Pair binding on a six-site cluster with 11 bonds in the repulsive Hubbard model, over a range of U

The six sites have one orbital each, and the 11 bonds are 1–2–3–4–5–6, 1–4, 1–6, 2–5, 2–6, 3–5 and 3–6. The Hamiltonian is H = −t Σ hᵢⱼ + U Σ nᵢ↑nᵢ↓, where hᵢⱼ = Σσ (c†ᵢσ cⱼσ + h.c.) hops along a bond. Here t = 1, so energies are in units of t.

E(N) is the lowest energy of this finite model with N electrons, and Δ = E(8) + E(6) − 2E(7) is negative when a pair binds. What is its sign throughout 3 ≤ U ≤ 6?

Lower bounds are rounded down, intervals where Δ's sign is proved are rounded inwards, and those that contain a change of sign outwards. Percentages come from the printed intervals.

The one-electron levels are −3.732, −0.414, −0.268, 1 (twice) and 2.414, so seven free electrons leave an open shell, with one in the two orbitals at 1. Values on a grid prove nothing in between, but each E is a minimum of functions linear in U, and so is concave. It therefore lies above the chord through any two lower bounds, between their points, and below the straight line ⟨H(U)⟩ of any one trial state, whose slope is that state's number of doubly occupied sites. The lower bounds below come from verified Cholesky factorizations (the numbers of multiplets are 400 for N = 6, 300 for N = 7 and 225 for N = 8; 0.6 s in all), and the lines from the lowest state at each point, rounded upwards.

U | E(6) ≥ | line above E(6) | E(7) ≥ | line above E(7) | E(8) ≥ | line above E(8)
3 | −4.7862 | −7.6684 + 0.9608U | −2.3585 | −7.112 + 1.5846U | 0.0613 | −6.4994 + 2.187U
3.2 | −4.5995 | −7.5006 + 0.9067U | −2.0446 | −7.0197 + 1.5548U | 0.4977 | −6.4678 + 2.1768U
3.5 | −4.3394 | −7.2376 + 0.8281U | −1.5847 | −6.8755 + 1.5117U | 1.1486 | −6.4207 + 2.1627U
4 | −3.9560 | −6.7881 + 0.7081U | −0.8458 | −6.6256 + 1.445U | 2.2246 | −6.3442 + 2.1423U
4.5 | −3.6285 | −6.3505 + 0.605U | −0.1492 | −5.6275 + 1.2175U | 3.2913 | −6.2709 + 2.125U
4.7 | −3.5112 | −6.1835 + 0.5686U | 0.0930 | −5.5707 + 1.2051U | 3.7157 | −6.2426 + 2.1189U
6 | −2.9649 | −4.7361 + 0.2953U | 1.6099 | −5.2013 + 1.1353U | 6.4483 | −6.0757 + 2.0874U

The lines above E(7) from U = 4.7 and 6 meet at U ≈ 5.29226, at a height of 0.8070. The rival chord, under the mean of E(6) and E(8), is at 0.8492 there and clears both ends too, so Δ > 0 on that whole interval. Between U = 4.5 and 4.7, the chord under E(7) minus the line −6.3107 + 1.365U above the mean of E(6) and E(8) goes from 0.0190 to −0.0118, which gives Δ < 0 from 4.5 up to 4.623. Between U = 4.7 and 4.5, the chord under the mean of E(6) and E(8) minus the line −5.5707 + 1.2051U above E(7) goes from 0.00898 to −0.02085, which gives Δ > 0 from 4.7 down to 4.640. The points were chosen one at a time, each near the middle of a long stretch that was still open. Using every interval's chords and the lines from its two ends, they decide this much:

point added | proved | share of the range left open
3 and 6 | Δ < 0 on (3, 3.01); Δ > 0 on (5.44, 6) | 81%
4 | Δ < 0 on (3, 3.06) and (3.78, 4.09); Δ > 0 on (5.23, 6) | 62%
4.5 | Δ < 0 on (3, 3.06) and (3.78, 4.59); Δ > 0 on (4.86, 6) | 33%
3.5 | Δ < 0 on (3, 3.14) and (3.3, 4.59); Δ > 0 on (4.86, 6) | 14%
4.7 | Δ < 0 on (3, 3.14) and (3.3, 4.62); Δ > 0 on (4.64, 6) | 6.0%
3.2 | Δ < 0 on (3, 4.627); Δ > 0 on (4.64, 6) | 0.43%

Δ changes sign somewhere in 4.627 ≤ U ≤ 4.640. Repulsion alone thus binds a pair here: at U = 4, two copies of the cluster gain at least 0.0391 (in units of t) by holding 6 and 8 electrons instead of 7 each.